Inner projections for a two-electron quantum dot, with truncated Coulomb repulsion

Two electrons in ℝ² have H = ½(p₁² + p₂² + r₁² + r₂²) + V in oscillator units, with V = 3/(2 + r) at distance r. E is the lowest level with relative angular momentum 3 (a triplet) and an unexcited centre of mass.

Bounds are rounded outwards (lower ones down, upper ones up). Gaps come from the printed numbers.

Write the state as f(r) times the free r³ exp(−r²/4). On f, H = 5 + K + V, and means ⟨…⟩ have the weight r⁷ exp(−r²/2). Here Krᵏ = k rᵏ − k(k + 6) rᵏ⁻², so Kr² = −16 + 2r² and Kr³ = −27r + 3r³. Its levels are 0, 2, 4, … ⟨Krᵏ⟩ = 0 and ⟨r⟩ = μ = (35/16)√(π/2) ≈ 2.741625 give ⟨r²⟩ = 8, ⟨r³⟩ = 9μ, ⟨r⁴⟩ = 80, ⟨r⁵⟩ = 99μ, ⟨r⁶⟩ = 960 and ⟨r⁷⟩ = 1287μ.

Schwarz's inequality gives V ≥ |g⟩⟨g|/⟨g²/V⟩ for any g. Choosing g = (K − ε)f makes this weaker repulsion solvable: it lifts as many of K's levels above ε as the quadratic form G = ⟨fg⟩ + ⟨g²/V⟩ has negative directions. Try f = 1, with Kf = 0 and 1/V = (2 + r)/3:
⟨(2 + r)f²⟩ = ⟨2 + r⟩ = 2 + μ.
So G ≈ 1.5805ε² − ε, negative from 0 to 0.633. Hence E − 5 ≥ 0.632.

At ε = 0.642, one level must be lifted:
f = 1 + 0.024r² − 0.0025r³
g = −1.026 + 0.0675r + 0.032592r² − 0.005895r³
⟨fg⟩ ≈ ⟨−1.026 + 0.0675r + 0.007968r² − 0.00171r³ + 0.000613458r⁴ − 0.00022296r⁵ + 0.0000147375r⁶⟩ ≈ −0.816681
⟨g²/V⟩ ≈ ⟨0.701784 + 0.258552r − 0.08771836r² − 0.009776538r³ + 0.005676429r⁴ − 0.0001673686r⁵ − 0.0001049192r⁶ + 0.00001158368r⁷⟩ ≈ 0.816495.
G ≈ −0.000186 < 0, so E − 5 ≥ 0.642. Bazley's projection on 1, 2, 4, 8 and 16 of K's eigenfunctions gives 0.6326, 0.6412, 0.642179, 0.6422579 and 0.64226236.

Building f from the first n of 1, r², r³, …, with Rayleigh–Ritz in the same, encloses E − 5. Gaps are relative to V's shift of this level, about 0.642.
n | lower | upper | gap | time
2 | 0.6412 | 0.6425 | 0.20% | 8 ms
3 | 0.64215 | 0.64228 | 0.020% | 10 ms
4 | 0.642251 | 0.642264 | 0.0020% | 10 ms
6 | 0.64226240 | 0.64226258 | 2.8×10⁻⁵% | 20 ms
8 | 0.6422625612 | 0.6422625641 | 4.5×10⁻⁷% | 40 ms
So 5.6422625612 ≤ E ≤ 5.6422625641.